A particle in a convex octagon

The vertices are A(0, 0), B(8, 0), C(9, 1), D(9, 2), E(8, 4), F(4, 7), G(2, 7) and H(0, 6). Bound the lowest eigenvalue λ of the continuum −∇² with hard walls.

Bounds are rounded outwards (lower ones down, upper ones up), and mean energies are rounded up. Gaps and errors come from the printed bounds.

Each side has a linear function d that vanishes on it, and a point's distance from it is d/|∇d|.

side | function | length | value at (4, 3) | length/distance
AB | d₁ = y | 8 | 3 | 8/3
BC | d₂ = y + 8 − x | √2 | 7 | 2/7
CD | d₃ = 9 − x | 1 | 5 | 1/5
DE | d₄ = 20 − 2x − y | √5 | 9 | 5/9
EF | d₅ = 40 − 3x − 4y | 5 | 16 | 25/16
FG | d₆ = 7 − y | 2 | 4 | 1/2
GH | d₇ = x + 12 − 2y | √5 | 10 | 1/2
HA | d₈ = x | 6 | 4 | 3/2

The area is S = 51.5, the perimeter P = 27.886, and the last column adds up to Q = 7.7704. As 4d₁ + d₅ + 3d₈ = 40, the inradius is R ≤ 40/(4 + 5 + 3) ≤ 3.334. With j = 2.4048255… the first zero of J₀, the classical inequalities for convex regions give:

name | inequality | bound
Hersch | λ ≥ (π/2R)² | 0.2219
Makai | λ ≥ (πP/4S)² | 0.1808
Faber–Krahn | λ ≥ πj²/S | 0.3527
Pólya–Szegő | λ ≤ j²Q/2S | 0.4363
Pólya | λ ≤ (πP/2S)² | 0.7235

Next, |∇ψ|² = (∂yψ)² + (∂xψ)². The longest chords in these directions are 7×(0, 1) (between G and (2, 0)) and 9×(1, 0) (between D and (0, 2)). On a chord t×v, the squared derivative along v costs at least π²/t², so λ ≥ π²(1/49 + 1/81) ≥ 0.3232.

Barta's bound is the infimum of −∇²φ/φ for a positive φ. With φ = d₁ d₃^0.7 d₄^0.1 d₅^0.8 d₆^0.2 d₇^0.2 d₈^0.9 that ratio is

0.21/d₃² + 0.45/d₄² + 4/d₅² + 0.16/d₆² + 0.8/d₇² + 0.09/d₈² + 0.2/(d₁d₄) + 6.4/(d₁d₅) + 0.4/(d₁d₆) + 0.8/(d₁d₇) − 0.28/(d₃d₄) − 3.36/(d₃d₅) + 0.28/(d₃d₇) + 1.26/(d₃d₈) − 1.6/(d₄d₅) − 0.04/(d₄d₆) + 0.36/(d₄d₈) − 1.28/(d₅d₆) − 1.6/(d₅d₇) + 4.32/(d₅d₈) − 0.16/(d₆d₇) − 0.36/(d₇d₈).

Exact Bernstein coefficients on 24 triangles show it to be at least 0.28. At (7.9, 3.2), where d = (3.2, 3.3, 1.1, 1, 3.5, 3.8, 13.5, 7.9), it is 0.2865. This bound is below Faber–Krahn's.

Crouzeix–Raviart elements prove λ₂ ≥ 0.825, so Temple's bound is mean − variance/(0.825 − mean). The trial states are d₁d₂d₃d₄d₅d₆d₇d₈ times a polynomial. The mean energy and variance below belong to the polynomial that is best for Temple, and Rayleigh's upper bound has its own.

degree | terms | mean | variance | Temple | Rayleigh | gap/Rayleigh | time
0 | 1 | 0.6434 | 0.236 | no bound | 0.6434 | – | 7 ms
1 | 3 | 0.5018 | 0.07011 | 0.2848 | 0.4821 | 41% | 8 ms
2 | 6 | 0.4770 | 0.06212 | 0.2984 | 0.4385 | 32% | 10 ms
4 | 15 | 0.46384 | 0.0569 | 0.3062 | 0.4096 | 25% | 20 ms
6 | 28 | 0.4486 | 0.0478 | 0.3216 | 0.4017 | 20% | 30 ms
8 | 45 | 0.43703 | 0.03933 | 0.3356 | 0.3992 | 16% | 50 ms

Lehmann–Goerisch with 1151 quintic finite-element functions gives 0.3976348 ≤ λ ≤ 0.3976350. Measured from the latter, Temple's error at degree 8 is about 40 times Rayleigh's. At G, with 153.4°, ψ grows as r^1.17, but these polynomials as r².